Pairing of 18 active electrons in shells of a cubic grain: quasi-spin bounds

Above eight frozen levels, the model keeps three levels at ε = 0, 2, 3 (in model units), with room for Ω = 3, 6, 3 time-reversed pairs. All 18 electrons are paired (seniority 0). With p_j pairs in level j, and S₊ = Σ S_j₊ creating a pair in any state,
H = 4 p₂ + 6 p₃ − G S₊S₋, G = 1.5.
Bound the lowest energy E in this sector.

Bounds are rounded outwards (lower ones down, upper ones up), and the terms that go into them to the safe side. Gaps come from the printed numbers, unless stated otherwise.

The levels are quasi-spins 3/2, 3, 3/2, with S_j₊S_j₋ = p_j(Ω_j − p_j + 1). The Fermi sea p = (3, 6, 0) gives E ≤ 24 − 1.5·(3·1 + 6·1) = 10.5. The total quasi-spin is ≤ 6, so its Casimir gives S₊S₋ ≤ 9·4 = 36 and E ≥ 24 − 1.5·36 = −30. The state φ that attains 36 fills each level to 3/4, and has energy (3/4)·42 − 54 ≤ −22.5.

Cauchy–Schwarz. Here the hole ordering S₊S₋ = S₋S₊ + 6 does better. With weights w = 0.26, 0.45, 0.29 of sum 1, S₋S₊ ≤ Σ S_j₋S_j₊/w_j, so H ≥ Σ f_j(p_j) − 9 with convex f_j:
f₁ = −(1.5/0.26)(p + 1)(3 − p), increments −5.8, 5.8, 17.3
f₂ = 4 p − (1.5/0.45)(p + 1)(6 − p), increments −9.3, −2.7, 4.0, 10.7, 17.3, 24.0
f₃ = 6 p − (1.5/0.29)(p + 1)(3 − p), increments 0.8, 11.2, 21.5
The 9 smallest increments end at 17.3 (next: 17.3) and give p = (3, 4, 2), so E ≥ 0 − 17.34 − 3.52 − 9 ≥ −29.9.

Schur complement. The state φ draws 9 of 12 places without replacement, so its energy variance is (9·3/11)·[204/12 − (42/12)²] ≤ 11.66. Orthogonal to φ the quasi-spin is ≤ 5, so S₊S₋ ≤ 8·3 and H ≥ 24 − 1.5·24 = −12. The lower root of (−22.5 − E)(−12 − E) = 11.66 gives E ≥ −23.513.

Two-level pieces. Write H as a sum of two pieces, each with one step of the spectrum and a share of G, so that E is at least the sum of their minima. With q pairs above level k, a piece is tridiagonal in q, for two quasi-spins that Perron–Frobenius makes maximal.
k | piece | quasi-spins | q | lowest ≥
1 | 4 q − 0.93 S₊S₋ | 3/2, 9/2 | 6 to 9 | −7.068
2 | 2 q − 0.57 S₊S₋ | 9/2, 3/2 | 0 to 3 | −16.312
Piece 1 has diagonal (−1.11, 4.75, 14.33, 27.63) and off-diagonal −0.93·(√63, 8, √27). Shifted by 7.068, its pivots are 5.96, 2.67, 0.686, 0.65 > 0.
Piece 2 has diagonal (−5.13, −8.83, −10.25, −9.39) and off-diagonal −0.57·(√27, 8, √63). Shifted by 16.312, its pivots are 11.2, 6.70, 2.96, 0.00063 > 0.
Summing both, E ≥ −23.380.

Barta. No off-diagonal element of H is positive, so E is at least the least local energy Hψ/ψ of any ψ > 0. With the amplitude Π x_j^p_j on each placement of the 9 pairs, Hψ/ψ = Σ 2ε_j p_j − G[9 + (Σ p_j/x_j)(Σ (Ω_j − p_j) x_j)]. For x = 1, 0.816, 0.724, the five lowest of the 10 fillings p and the highest are
(0, 6, 3): 42 − 1.5·(9 + 11.4966·3) ≥ −23.235
(3, 3, 3): 30 − 1.5·(9 + 10.8202·2.448) ≥ −23.232
(3, 6, 0): 24 − 1.5·(9 + 10.35295·2.172) ≥ −23.230
(3, 4, 2): 28 − 1.5·(9 + 10.6644·2.356) ≥ −23.188
(3, 5, 1): 26 − 1.5·(9 + 10.5087·2.264) ≥ −23.188
(2, 6, 1): 30 − 1.5·(9 + 10.7342·2.448) ≥ −22.916
So E ≥ −23.235.

The projected BCS state (S₁₊ + 0.81 S₂₊ + 0.72 S₃₊)⁹|0⟩/9! has a squared norm of about 8.05, the t⁹ coefficient of (1 + t)³ (1 + 0.6561 t)⁶ (1 + 0.5184 t)³. It has ⟨p⟩ ≈ 2.46, 4.46, 2.07 and, from unrounded values, Σ 2ε_j⟨p_j⟩ ≤ 30.2991 and ⟨S₊S₋⟩ ≥ 35.6096, so E ≤ 30.2991 − 1.5·35.6096 ≤ −23.115. Barta's least and greatest local energies Hψ/ψ for a converged ψ > 0 (10 components, 8 ms) give −23.116 ≤ E ≤ −23.115, with ⟨p⟩ ≈ 2.46, 4.46, 2.08. That upper bound is a gain of 33.615 on the sea, which this projected state matches to these digits.

The column G = 1.5 gives the gap from each lower bound above to −23.115, as a share of that gain. The other two use their own gains, and retuned, unrounded bounds.
method | G = 0.375 | G = 1.5 | G = 6 | time
Casimir | 116% | 20% | 4.7% | <1 ms
Cauchy–Schwarz | 22% | 20% | 19% | 20 ms
Schur | 67% | 1.2% | 0.013% | <1 ms
two-level pieces | 15% | 0.79% | 0.044% | 6 ms
Barta | 6.6% | 0.36% | 0.022% | 8 ms